Bottom of the lowest band, from local energies, in a hexagonal lattice with space group P3̄m1

A particle in the infinite continuum has H = −∇² + V, where

V = −0.1 C₁ − 0.05 C₂
C₁ = cos z
C₂ = cos(x − z) + cos(y + z) + cos(x − y + z)

The coordinates are the phases bᵢ·r of the cell's reciprocal basis, so ∇² = ∂x² + ∂x∂y + ∂y² + 0.5∂z², with energies in units of ħ²b₁²/2m. Reciprocal vectors G = (h, j, l) have integer entries, and |G|² = h² + hj + j² + 0.5l². Bound the least energy E₀, which is measured from V's mean.

Bounds are rounded outwards (lower ones down, upper ones up). Percentages come from the printed numbers.

Term by term, V ≥ v = −(0.1×1 + 0.05×3) = −0.25. To improve on E₀ ≥ −0.25, write H = (∇ + ∇S)†·(∇ + ∇S) + ε, with S real and periodic. Here ε = V + ∇²S − |∇S|² is the local energy of exp(−S). The first term is nonnegative and annihilates exp(−S), so min ε ≤ E₀ ≤ max ε (Barta).

Build S from C₁ and C₂. Each symmetrized wave C below has −∇²C = tC, so its coefficient in ∇Cᵢ·∇Cⱼ is that in CᵢCⱼ times (tᵢ + tⱼ − t)/2.

wave | t | size at most
C₁ | 0.5 | 1
C₂ | 1.5 | 3
C₃ = cos x + cos y + cos(x − y) | 1 | 3
C₄ = cos 2z | 2 | 1
C₅ = cos(2x − y) + cos(x − 2y) + cos(x + y) | 3 | 3
C₆ = cos(x + 2z) + cos(y − 2z) + cos(x − y − 2z) | 3 | 3
C₇ = cos(x − 2z) + cos(y + 2z) + cos(x − y + 2z) | 3 | 3
C₈ = cos(2x − 2z) + cos(2y + 2z) + cos(2x − 2y + 2z) | 6 | 3

C₁² = 1/2 + (1/2) C₄, so |∇C₁|² = 1/4 − (1/4) C₄
C₁C₂ = (1/2) C₃ + (1/2) C₇, so ∇C₁·∇C₂ = (1/4) C₃ − (1/4) C₇
C₂² = 3/2 + C₅ + C₆ + (1/2) C₈, so |∇C₂|² = 9/4 − (3/4) C₈

For S = s₁C₁ + s₂C₂, ε has mean −0.25 s₁² − 2.25 s₂², and its terms include C₁ times −0.1 − 0.5 s₁ and C₂ times −0.05 − 1.5 s₂.

The coefficients −0.2 and −1/30 would make ∇²S cancel V. Tuned for a term-by-term estimate, S = −0.2 C₁ − 0.033 C₂ gives
ε = −0.01245025 − 0.0005 C₂ − 0.0033 C₃ + 0.01 C₄ + 0.0033 C₇ + 0.00081675 C₈.
The waves add up to at most 0.03376 in size, so E₀ ≥ −0.0463.

Tuned for the true minimum, S = −0.15 C₁ − 0.034 C₂ gives
ε = −0.008226 − 0.025 C₁ + 0.001 C₂ − 0.00255 C₃ + 0.005625 C₄ + 0.00255 C₇ + 0.000867 C₈.
At (0, 0, π/2), ε ≈ −0.0318, and subdivision proves −0.0356 ≤ ε ≤ 0.027 everywhere.

Since min ε is concave in S, it can be maximized numerically, and then proved by subdivision. The listed waves join S in order of their terms' sizes in the last ε above. The shortfall is measured from the upper end of −0.01235130 ≤ E₀ ≤ −0.01235129, which Ritz's method and a Schur complement give in 770 fully symmetric functions (the ground state is positive, so it has that symmetry).

waves in S | rounded coefficients of C₁, C₂ | E₀ ≥ | relative shortfall | time
C₁ and C₂ | −0.15, −0.035 | −0.0352 | 185% | 34 ms
+ C₃, C₇ | −0.18, −0.033 | −0.0220 | 78% | 46 ms
+ C₄, C₅, C₆, C₈ | −0.20, −0.033 | −0.0137 | 11% | 0.3 s
+ 8 more from the previous row's ε | −0.20, −0.033 | −0.01246 | 0.88% | 0.5 s
+ 16 more from the previous row's ε | −0.20, −0.033 | −0.0123545 | 0.026% | 1.1 s

The dual of the first row minimizes the energy over densities subject only to the uncertainty relation ⟨−∇²⟩ ≥ (1/16) ⟨C₁⟩²/⟨1/4 − (1/4) C₄⟩ and those for other mixtures of C₁ and C₂. These means are uncertified:

mean of | relaxed density | ground state
C₁ | 0.40 | 0.19
C₂ | 0.41 | 0.10
−∇² | 0.026 | 0.012

Second-order perturbation theory gives −0.1²×(1/2)/0.5 − 0.05²×(3/2)/1.5 ≈ −0.01250, which is provably too low, by about 1.2% of |E₀|.